CN¹²⁺ at a bond length of 0.6: bounding the mean inverse distance from the nucleus of charge 6 from both sides by a moment bootstrap

An electron moves around two fixed nuclei on the z axis: A, of charge 7, at z = −0.3, and B, of charge 6, at z = 0.3. Its distances are a from A and b from B. E is the ground-state energy. In atomic units, without the constant Coulomb energy between A and B,
  H = −∇²/2 + V, with V = −7/a − 6/b.
Take it as known from a trial state that E ≤ −35.1946. The trial state's other means are not bounds, however. The task is to bound the mean inverse distance from the nucleus of charge 6 in the exact state, without a basis set.

The configurations are |a − b| ≤ 0.6 ≤ a + b. Let c = (a² + b² − 0.36)/(2ab), the cosine of the angle between the directions to A and B. The lowest state is unique and has no nodes, so it is a function of a and b. With Δ = ∇²,
  |∇a|² = 1, |∇b|² = 1, ∇a·∇b = c, Δa = 2/a, Δb = 2/b.
The quantity to bound is the mean of O = 1/b. In the trial state, which comes from a large variational calculation, this mean is about 2.2 (computed).

Let ψ be the lowest state, ⟨X⟩ the mean of X with weight |ψ|², and g = ∇ ln ψ. For any function f, ⟨f(H − E)⟩ = 0, which after integrating by parts reads
  ⟨f|g|²/2 + f(V − E) − Δf/4⟩ = 0.
For any vector field Y, integrating by parts gives
  ⟨Y·g + div Y/2⟩ = 0,
where div(h∇v) = ∇h·∇v + hΔv. Here Y and ∇f must stay bounded near the charges, have no jumps, and grow at most like a power, so that no boundary term is left. The bootstrap keeps a few of these identities, forgets that they come from a wave function, and allows any probability distribution of the configuration and of g that satisfies them. The bound is the most extreme mean of any allowed distribution. An identity that this distribution already satisfies can't improve it alone. One that it violates may not either, if other distributions tie with it. To prove a bound, add the identities with multipliers, so that f and Y become sums. Completing the square in g gives
  ⟨f(V − E) − Δf/4 + div Y/2 − |Y|²/(2f)⟩ ≤ 0, provided that f ≥ 0.
As f ≥ 0, this stays true with E raised to −35.1946. Call the function in these brackets U. Then if O + U ≥ C everywhere, ⟨O⟩ ≥ C, and if O − U ≤ C everywhere, ⟨O⟩ ≤ C. “Proved” means that this was verified rigorously for all configurations by Bernstein subdivision. Proved bounds are rounded outwards. Limits are for ε → 0⁺, and a vanishing probability can still add to a mean that is large there. The distributions are rounded, so they meet even the kept identities only to within about 3% of their terms.

Each round scans a list of 26 simple identities for single additions, taking each f with its matching Y. It also looks for groups, by adding all the identities up to some degree and, if they gain, dropping the least useful in turn. It sets aside additions that gain too little, are numerically doubtful, or would bring more than 6 new identities or 14 in all. Of the rest it keeps the one with the largest estimate of ln(old gap/new gap)/(n + 1), even if another has a better bound. Here n is the number of identities added, and the gap is to the trial state's mean of O. Any other additions shown are picked afterwards, and only if their bounds are worse and don't nearly tie. The tests on the distributions also come afterwards, and play no part in the choice.

First the lower bound. Start with (1), (2) and (3):
  (1) f = 1: ⟨|g|²⟩/2 − 7⟨1/a⟩ − 6⟨1/b⟩ − E = 0.
  (2) Y = ∇a: ⟨∇a·g⟩ + ⟨1/a⟩ = 0.
  (3) Y = ∇b: ⟨∇b·g⟩ + ⟨1/b⟩ = 0.
With f = 0.1657 and Y = 1.16∇a, ⟨O⟩ ≥ 1.77 is proved.
The allowed distribution with the smallest ⟨O⟩ is about this one (computed), which no wave function has:
  probability 0.628 at a = 0.2, b = 0.8 (on the axis, on the side of A), with g = −7∇a
  probability 0.34 at a = 0.1, b = 0.5 (between A and B, on the side of A), with g = −7∇a
  probability 0.032 at a = 0.5, b = 0.1 (between A and B, on the side of B), with g = −7∇a
  probability 0.39ε at a = ε, b = 0.6 + ε (at A), with g = −7∇a

Round 1. Some of the candidate identities, tested on this distribution with E = −35.1946:
  (4) f = b: ⟨b|g|²⟩/2 − ⟨1/b⟩/2 − 6 − 7⟨b/a⟩ − E⟨b⟩ = 0.
    Here the left side is 16.6 − 0.9 − 6.0 − 31.2 + 23.8 ≈ 2.3.
  (5) Y = b∇a: ⟨b∇a·g⟩ + ⟨b/a⟩ + ⟨c⟩/2 = 0.
    Here the left side is −4.73 + 4.45 + 0.13 ≈ −0.15.
  (6) Y = a∇a: ⟨a∇a·g⟩ + 3/2 = 0.
    Here the left side is −1.23 + 1.50 ≈ 0.27.
  (7) f = ab: ⟨ab|g|²⟩/2 − ⟨a/b⟩/2 − ⟨b/a⟩/2 − 6⟨a⟩ − 7⟨b⟩ − ⟨c⟩/2 − E⟨ab⟩ = 0.
    Here the left side is 2.92 − 0.19 − 2.23 − 1.05 − 4.73 − 0.13 + 4.19 ≈ −1.22.
  (8) Y = ab∇a: ⟨ab∇a·g⟩ + 3⟨b⟩/2 + ⟨ac⟩/2 = 0.
    Here the left side is −0.83 + 1.01 + 0.04 ≈ 0.22.
  (9) Y = ab∇b: ⟨ab∇b·g⟩ + 3⟨a⟩/2 + ⟨bc⟩/2 = 0.
    Here the left side is −0.573 + 0.263 + 0.165 ≈ −0.145.
  (10) Y = b∇b: ⟨b∇b·g⟩ + 3/2 = 0.
    Here the left side is −2.30 + 1.50 ≈ −0.80.
Adding identities to those kept so far would give (computed):
  (4), (5) and (6): ⟨O⟩ ≥ 1.92
  (7), (8) and (9): no gain (meaning under about 1% of what is left to gain)
  (4), (5) and (10): no gain
Keep (4), (5) and (6). Leaving one of them out would give, for example (computed):
  (4) and (5) alone: no gain
  (4) and (6) alone: no gain
With f = 0.1519 + 0.473b and Y = (0.65 − 0.08a + 4b)∇a + 0.383∇b, ⟨O⟩ ≥ 1.92 is proved.
One more round was tried, but did not end in a better proved bound.

Now the upper bound. Start with (1), (2) and (3).
With f = 0.1 and Y = 0.7∇a + 1.6∇b, ⟨O⟩ ≤ 23 is proved.
The allowed distribution with the largest ⟨O⟩ is about this one (computed), which no wave function has:
  probability 1 at a = 0.2, b = 0.8 (on the axis, on the side of A), with g = −7∇a − 16∇b
  probability 22ε at a = 0.6 + ε, b = ε (at B), with g = −7∇a − 16∇b
  probability 18ε at a = ε, b = 0.6 + ε (at A), with g = −7∇a − 16∇b

Round 1. Some of the candidate identities, tested on this distribution with E = −35.1946:
  (11) f = a: ⟨a|g|²⟩/2 − ⟨1/a⟩/2 − 7 − 6⟨a/b⟩ − E⟨a⟩ = 0.
    Here the left side is 52.9 − 11.5 − 7.0 − 80.7 + 7.0 ≈ −39.3.
  (7) as above.
    Here the left side is 42.3 − 6.7 − 7.4 − 1.2 − 5.6 − 0.5 + 5.6 ≈ 26.5.
  (8) as above.
    Here the left side is −3.68 + 1.20 + 0.10 ≈ −2.38.
  (9) as above.
    Here the left side is −3.68 + 0.30 + 0.40 ≈ −2.98.
  (12) Y = a∇b: ⟨a∇b·g⟩ + ⟨a/b⟩ + ⟨c⟩/2 = 0.
    Here the left side is −4.6 + 13.5 + 0.5 ≈ 9.4.
  (4) as above.
    Here the left side is 212 − 12 − 6 − 104 + 28 ≈ 118.
  (5) as above.
    Here the left side is −18.4 + 14.8 + 0.5 ≈ −3.1.
  (10) as above.
    Here the left side is −18.4 + 1.5 ≈ −16.9.
Adding identities to those kept so far would give (computed):
  (7), (8) and (9): no gain
  (11) and (12): ⟨O⟩ ≤ 7.3
  (4), (5) and (10): ⟨O⟩ ≤ 8.1
Keep (11) and (12). Leaving one of them out would give, for example (computed):
  (11) alone: no gain
With f = 0.008 + 0.775a and Y = 0.63∇a + (6.5a − 0.06)∇b, ⟨O⟩ ≤ 7.4 is proved.
The allowed distribution with the largest ⟨O⟩ is about this one (computed), which no wave function has:
  probability 0.81 at a = 0.115, b = 0.715 (on the axis, on the side of A), with g = −6.49∇a − 7.08∇b
  probability 0.19 at a = 0.0245, b = 0.5755 (between A and B, on the side of A), with g = −23.3∇a − 3.7∇b
  probability 5.8ε at a = 0.6 + ε, b = ε (at B), with g = −1.3∇a − 8.12∇b
  probability 0.33ε at a = 1/ε, b = 1/ε + 0.6 (far away, on the axis, on the side of A), with g = −8.39∇b

Round 2. Some of the candidate identities, tested on this distribution with E = −35.1946:
  (5) as above.
    Here the left side is −12.8 + 9.5 + 0.3 ≈ −3.0.
  (6) as above.
    Here the left side is −4.12 + 1.50 ≈ −2.62.
  (13) f = a²: ⟨a²|g|²⟩/2 − 3/2 − 6⟨a²/b⟩ − 7⟨a⟩ − E⟨a²⟩ = 0.
    Here the left side tends to +∞.
  (14) Y = a²∇b: ⟨a²∇b·g⟩ + ⟨a²/b⟩ + ⟨ac⟩ = 0.
    Here the left side tends to −∞.
  (15) Y = a²∇a: ⟨a²∇a·g⟩ + 2⟨a⟩ = 0.
    Here the left side tends to −∞.
Adding identities to those kept so far would give (computed):
  (5): ⟨O⟩ ≤ 6.4
  (6): ⟨O⟩ ≤ 6.3
  (13), (14) and (15): ⟨O⟩ ≤ 4.6
Keep (13), (14) and (15). Leaving one of them out would give, for example (computed):
  (13) and (14) alone: ⟨O⟩ ≤ 4.9
  (13) and (15) alone: ⟨O⟩ ≤ 6.3
With f = 0.203 − 0.36a + 3.1a² and Y = (1.25 + 3a²)∇a + (0.3 − 1.6a + 23a²)∇b, ⟨O⟩ ≤ 4.7 is proved.
The allowed distribution with the largest ⟨O⟩ is about this one (computed), which no wave function has:
  probability 0.373 at a = 0.5, b = 1.1 (on the axis, on the side of A), with g = −2.51∇a − 6.58∇b
  probability 0.28 at a = 0.175, b = 0.425 (between A and B, on the side of A), with g = −5.71∇a − 3.08∇b
  probability 0.21 at a = 0.51, b = 0.09 (between A and B, on the side of B), with g = −2.46∇a − 6.62∇b
  probability 0.13 at a = 0.085, b = 0.685 (on the axis, on the side of A), with g = −6.53∇a − 1.7∇b
  probability 0.005 at a = 0.1, b = 0.7 (on the axis, on the side of A), with g = −6.46∇a − 1.9∇b
  probability 0.002 at a = 2, b = 2.6 (on the axis, on the side of A), with g = −1.1∇a − 7.5∇b
  probability ε at a = 0.6 + ε, b = ε (at B), with g = −2.11∇a − 6.91∇b

Round 3. Some of the candidate identities, tested on this distribution with E = −35.1946:
  (9) as above.
    Here the left side is −2.00 + 0.54 + 0.19 ≈ −1.27.
  (5) as above.
    Here the left side is −4.77 + 2.62 + 0.01 ≈ −2.14.
  (6) as above.
    Here the left side is −1.51 + 1.50 ≈ −0.01.
  (16) Y = b²∇b: ⟨b²∇b·g⟩ + 2⟨b⟩ = 0.
    Here the left side is −4.62 + 1.29 ≈ −3.33.
  (4) as above.
    Here the left side is 20.9 − 2.3 − 6.0 − 18.4 + 22.7 ≈ 16.9.
  (10) as above.
    Here the left side is −4.30 + 1.50 ≈ −2.80.
Adding identities to those kept so far would give (computed):
  (9): ⟨O⟩ ≤ 3.60
  (5): ⟨O⟩ ≤ 3.91
  (6): no gain
  (16): ⟨O⟩ ≤ 3.89
  (4), (5) and (10): ⟨O⟩ ≤ 3.65
Keep (9). With f = 0.244 − 0.46a + 2.7a² and Y = (1.5 + 2.4a²)∇a + (0.3 − 1.4a + 20a² − 1.2ab)∇b, ⟨O⟩ ≤ 3.65 is proved.
The allowed distribution with the largest ⟨O⟩ is about this one (computed), which no wave function has:
  probability 0.429 at a = 0.197, b = 0.698 (on the side of A), with g = −6.17∇a − 2.46∇b
  probability 0.29 at a = 0.185, b = 0.415 (between A and B, on the side of A), with g = −6.3∇a − 2.52∇b
  probability 0.2 at a = 0.65, b = 0.186 (on the side of B), with g = −2.32∇a − 7.09∇b
  probability 0.062 at a = 0.545, b = 0.055 (between A and B, on the side of B), with g = −2.78∇a − 6.84∇b
  probability 0.019 at a = 0.8, b = 0.2 (on the axis, on the side of B), with g = −1.9∇a − 7.35∇b
  probability 1.1ε at a = ε, b = 0.6 + ε (at A), with g = −6.15∇a − 1.2∇b

Round 4. Some of the candidate identities, tested on this distribution with E = −35.1946:
  (7) as above.
    Here the left side is 2.98 − 0.82 − 1.45 − 1.90 − 3.25 − 0.003 + 3.88 ≈ −0.56.
  (8) as above.
    Here the left side is −0.681 + 0.696 + 0.015 ≈ 0.030.
  (10) as above.
    Here the left side is −1.74 + 1.50 ≈ −0.24.
  (4) as above.
    Here the left side is 11.7 − 1.8 − 6.0 − 20.3 + 16.3 ≈ −0.1.
  (5) as above.
    Here the left side is −2.96 + 2.90 + 0.003 ≈ −0.06.
  (6) as above.
    Here the left side is −1.52 + 1.50 ≈ −0.02.
Adding identities to those kept so far would give (computed):
  (7) and (8): ⟨O⟩ ≤ 3.17
  (8): ⟨O⟩ ≤ 3.57
  (10): no gain
  (4), (5) and (10): ⟨O⟩ ≤ 3.45
  (6): no gain
Keep (7) and (8). With f = 0.241 + 0.53a + 1.25a² − 1.2ab and Y = (1.6 + 0.9a² − 0.2ab)∇a + (0.32 + 5.1a + 9.3a² − 10ab)∇b, ⟨O⟩ ≤ 3.21 is proved.

Together, 1.92 ≤ ⟨O⟩ ≤ 3.21.